Weighted clusters for the transverse-field Ising ferromagnet on the pendant-spin square lattice, J = (−1, −1), h = 3

Spins 1/2 with Pauli matrices X, Y, Z sit on the infinite square lattice with one extra site hanging from every site. Its 2D cell has two sites (A, B), and A(1,0) is A shifted by (1,0) cells. Each cell's three bonds form two symmetry classes:
class 1, J₁ = −1: A–A(1,0), A–A(0,1) (making a connected net)
class 2, J₂ = −1: A–B (to the pendant sites, making dimers)
H = Σ J ZᵢZⱼ − h Σ Xᵢ counts each bond once, with h = 3. Bound the ground-state energy per site, e.

Bounds are rounded outwards (lower ones down, upper ones up), and a tiny safety margin can shift even round values. Unless stated otherwise, gaps and percentages come from the printed numbers.

Let z₁, z₂ be the means of ⟨ZZ⟩ over each class and x(A), x(B) those of ⟨X⟩ over each letter's sites. Then e = −z₁ − 0.5 z₂ − 1.5 x(A) − 1.5 x(B). A site's X term anticommutes with its half of its bonds, of norm 2.5 at an A site and 0.5 at a B site. Their squares add, so e ≥ −(1/2)√(3² + 2.5²) − (1/2)√(3² + 0.5²) ≥ −3.4733.

Any state bounds e from above. These repeat a unit along the given cell vectors, perhaps with commuting or disjoint gates on top, so that interval arithmetic can evaluate them on the infinite lattice.
optimized unit | repeated by | e ≤
two unentangled spins | (1,0) (0,1) | −3.1019
two spins with 3 commuting gates exp(−iθSᶻSᶻ), one a bond, in local axes | (1,0) (0,1) | −3.1398
one 16-site cluster | (2,−2) (1,3) | −3.1330
one 16-site cluster joined by two 4-site gates | (2,2) (2,−2) | −3.1442

For Anderson's cluster bound, spread one cell's total couplings, −2 for z₁, −1 for z₂, −3 for x(A) and −3 for x(B), over the matching terms in a cluster, to make an operator W. Averaged over its symmetry copies, ⟨W⟩ = 2e in the ground state, so e ≥ λ/2 for its lowest eigenvalue λ. The weights can be tuned, and other terms added with weights that cancel over equivalent places, since neither changes that average. These are six of 41 clusters tried with tuned weights, each the best trade-off of bound and simplicity in its size range, except V, picked as a weaker contrast:
I, A with four of its five neighbours: A, A(−1,0), A(0,1), A(0,−1), B
II, A with its five neighbours: A, B, A(1,0), A(−1,0), A(0,1), A(0,−1)
III, A with its five neighbours and three further sites: A, A(−1,0), A(1,0), A(0,1), A(0,−1), B, B(−1,0), A(−1,1), A(−1,−1)
IV, a class-1 bond with its eight neighbours: A, A(1,0), B, B(1,0), A(−1,0), A(2,0), A(0,1), A(0,−1), A(1,1), A(1,−1)
V, A with its five neighbours and four further sites: A, B, A(1,0), A(−1,0), A(0,1), A(0,−1), B(1,0), B(−1,0), B(0,1), B(0,−1)
VI, a class-1 bond with its eight neighbours and two further sites: A, A(1,0), B, B(1,0), A(−1,0), A(2,0), A(−2,0), A(3,0), A(0,1), A(0,−1), A(1,1), A(1,−1)

The table has certified lower bounds on e, with the number of free weights in brackets. The gap is from a row's best bound to the best trial state's energy, relative to that energy's magnitude, 3.1442.
cluster | sites | bonds by class | equal weights | tuned weights | added pair terms | added three-site terms | gap | seconds
I | 5 | 3+1 | −3.2993 | −3.2299 (3) | −3.2299 (8) | −3.2299 (19) | 2.7% | 0.1
II | 6 | 4+1 | −3.2946 | −3.2061 (1) | none free | none free | 2.0% | 0.2
III | 9 | 8+2 | −3.2401 | −3.1904 (10) | −3.1801 (50) | not run | 1.1% | 2
IV | 10 | 9+2 | −3.2460 | −3.1831 (5) | −3.1750 (26) | −3.1750 (128) | 0.98% | 6
V | 10 | 4+5 | −3.2707 | −3.1999 (3) | −3.1993 (8) | −3.1993 (22) | 1.8% | 1
VI | 12 | 11+2 | −3.2498 | −3.1795 (7) | −3.1691 (42) | not run | 0.79% | 17
On VI, tuned weights close 67% of the gap from −3.2498 and added pair terms 9.8%. The 9 sites of III beat the 10 of V by 0.0192.

Number the sites of IV from 1 to 10. Each row's terms share its weight evenly.
for | terms | equal weight | mean in a ground state of that W | tuned weight
z₁ | 1–2 | −2/9 | 0.514 | −0.6
z₁ | 1–5, 2–6 | −4/9 | 0.354 | −0.4
z₁ | 1–7, 1–8, 2–9, 2–10 | −8/9 | 0.440 | −0.9
z₁ | 7–9, 8–10 | −4/9 | 0.405 | −0.1
z₂ | 1–3, 2–4 | −1 | 0.276 | −1
x(A) | 1, 2 | −0.75 | 0.701 | −2.3
x(A) | 5, 6 | −0.75 | 0.930 | −0.2
x(A) | 7, 8, 9, 10 | −1.5 | 0.845 | −0.5
x(B) | 3, 4 | −3 | 0.961 | −3
Equal weights let x(A) be 0.701 on site 1 but 0.930 on the equivalent site 5. Tuning gives these two terms the weights −1.2 and −0.10, and both means become 0.825 in a mixture of the tuned W's lowest states. With these rounded weights, interval Cholesky factorization proves W ≥ −6.3694, so e ≥ −3.1847. The table's −3.1831 comes from a separate certificate, with the weights tuned to seven decimals.

That optimum still tells apart operators that the lattice makes equivalent. Added terms equalize the sets (a) and (b) in turn, each the best of up to four tried, using two of the 21 further free weights.
set | added terms | mean just before its turn | weight
(a) | Z₁Z₉, Z₁Z₁₀, Z₂Z₇, Z₂Z₈ | 0.306 | −0.2
(a) | Z₅Z₇, Z₅Z₈, Z₆Z₉, Z₆Z₁₀ | 0.397 | 0.2
(b) | Z₁Z₆, Z₂Z₅ | 0.322 | −0.1
(b) | Z₇Z₈, Z₉Z₁₀ | 0.402 | 0.1
The nine earlier weights are now −0.5, −0.5, −1, 0, −1, −2.6, −0.1, −0.3, −3. With this rounding, W ≥ −6.3544, so e ≥ −3.1772, a gain of 0.0075. With unrounded weights, the two steps bring 67% and 33% of the gain. The table's −3.1750 comes from a separate certificate, with all 26 free weights tuned to seven decimals.

The best lower bound is the table's entry for VI with added pair terms, whose certificate isn't printed. So −3.1691 ≤ e ≤ −3.1442, which is 0.0423 to 0.0672 below the unentangled state's −3.1019. Quantum Monte Carlo on 968 sites at temperature 1/10 gives an uncertified −3.1471 ± 0.0009, 88% of the way from the lower bound to the upper.
uncertified mean | optimum of cluster VI | best trial state | difference × coefficient in e
z₁ | 0.3647 | 0.3950 | −0.0303
z₂ | 0.2055 | 0.2041 | 0.0007
x(A) | 0.8249 | 0.7893 | 0.0534
x(B) | 0.9761 | 0.9756 | 0.0008
The last column adds up to 0.0246, which differs from cluster VI's gap of 0.0249 owing to rounding.

Retuning cluster IV, without added terms, at other values of h gives these bounds, beside its uncertified means:
h | e ≥ | z₁ | z₂ | x(A) | x(B)
0 | −1.5001 | 1.00 | 1.00 | 0.00 | 0.00
1 | −1.7622 | 0.95 | 0.68 | 0.22 | 0.72
2 | −2.3629 | 0.74 | 0.38 | 0.52 | 0.92
4 | −4.1189 | 0.21 | 0.14 | 0.93 | 0.99
5 | −5.0890 | 0.14 | 0.11 | 0.96 | 0.99
7 | −7.0598 | 0.09 | 0.08 | 0.98 | 1.00
Used as a trial state at another h, the original ground state has energy e + (−0.5 x(A) − 0.5 x(B))(h − 3), which can't be below that row's bound. Since e ≤ −3.1442, h = 5 gives 0.5 x(A) + 0.5 x(B) ≤ (−5.0890 + 3.1442)/(−2) ≤ 0.973 and h = 2 gives 0.5 x(A) + 0.5 x(B) ≥ (−2.3629 + 3.1442)/1 ≥ 0.781.